An electron in a nanocrystal of cubic symmetry with 48 facets

In nm, the crystal is cut out by 2x + y ≤ 9 and 2x + y + z ≤ 10, with their images under every permutation and sign change of x, y and z. Bound the lowest eigenvalue λ of the continuum −∇² with hard walls, and the confinement energy 38.1λ/m meV for an effective mass of m = 0.1 electron masses.

Bounds are rounded outwards (lower ones down, upper ones up). Gaps, percentages and energies in meV come from the printed bounds.

facet | copies | corners | area | distance from (0, 0, 0) | copies×area/distance
2x + y = 9 | 24 | (4, 1, −1), (3, 3, −1), (3, 3, 1), (4, 1, 1), (9/2, 0, 0) | 5√5/2 | 9√5/5 | 100/3
2x + y + z = 10 | 24 | (4, 1, 1), (3, 3, 1), (5/2, 5/2, 5/2), (3, 1, 3) | 3√6/2 | 5√6/3 | 108/5

The volume is 180 + 120 = 300, and a ball of that volume has a lower level (Faber–Krahn), so λ ≥ 0.5722. A trial state that is constant on scaled copies of the surface gives λ ≤ π²Σ(area/distance)/(3×volume) ≈ π²×54.933/(3×300.00), at most 0.6025.

The section at height z or −z has the area S = 54 − 2z² for 0 ≤ z ≤ 1, 194/3 − 40z/3 + 2z²/3 for 1 ≤ z ≤ 5/2, −2 + 40z − 10z² for 5/2 ≤ z ≤ 3, 196 − 80z + 8z² for 3 ≤ z ≤ 4 and 324 − 144z + 16z² for 4 ≤ z ≤ 9/2. By Faber–Krahn in the plane it costs at least V = (2.4048255…)²π/S, so the lowest level of −f″ + Vf is a lower bound. With each slab's least V, integrate −f″ + Vf = 0.524f downwards from f(9/2) = 0:

down to z | largest S | V ≥ | −f′/f
4.25 | 1.000 | 18.1 | 5.37
4 | 4.000 | 4.54 | 2.81
3.75 | 8.500 | 2.13 | 1.90
3.5 | 14.00 | 1.29 | 1.42
3.25 | 20.50 | 0.886 | 1.12
3 | 28.00 | 0.648 | 0.899
2.75 | 32.38 | 0.561 | 0.742
2.5 | 35.50 | 0.511 | 0.623
2.25 | 38.04 | 0.477 | 0.529
2 | 40.67 | 0.446 | 0.450
1.75 | 43.38 | 0.418 | 0.380
1.5 | 46.17 | 0.393 | 0.317
1.25 | 49.04 | 0.370 | 0.258
1 | 52.00 | 0.349 | 0.201
0.75 | 52.88 | 0.343 | 0.148
0.5 | 53.50 | 0.339 | 0.098
0.25 | 53.88 | 0.337 | 0.050
0 | 54.00 | 0.336 | 0.0028

With no node and f still growing at the middle, λ ≥ 0.524. Among states even under x → −x, y → −y and z → −z, Liu's Crouzeix–Raviart bound (13938 faces) puts the first two levels above 0.550 and 1.67. Given the second, Lehmann–Goerisch turns each Ritz upper bound into a lower one, here with polynomials on 144 tetrahedra:

degree | functions | lower | upper | gap/upper | time
2 | 181 | 0.572 | 0.585 | 2.2% | 20 ms
3 | 618 | 0.57612 | 0.57691 | 0.14% | 60 ms
4 | 1478 | 0.57636 | 0.57657 | 0.036% | 0.1 s
6 | 5043 | 0.576436 | 0.576472 | 0.0062% | 1.0 s

With 0.576436 ≤ λ ≤ 0.576472, the energy is 219.622 to 219.636 meV, of which Faber–Krahn proves 99.3% and the slices 91%. The lowest level that is odd under x → −x lies in [1.17864, 1.17921], by the same method, so it is 229.42 to 229.66 meV higher.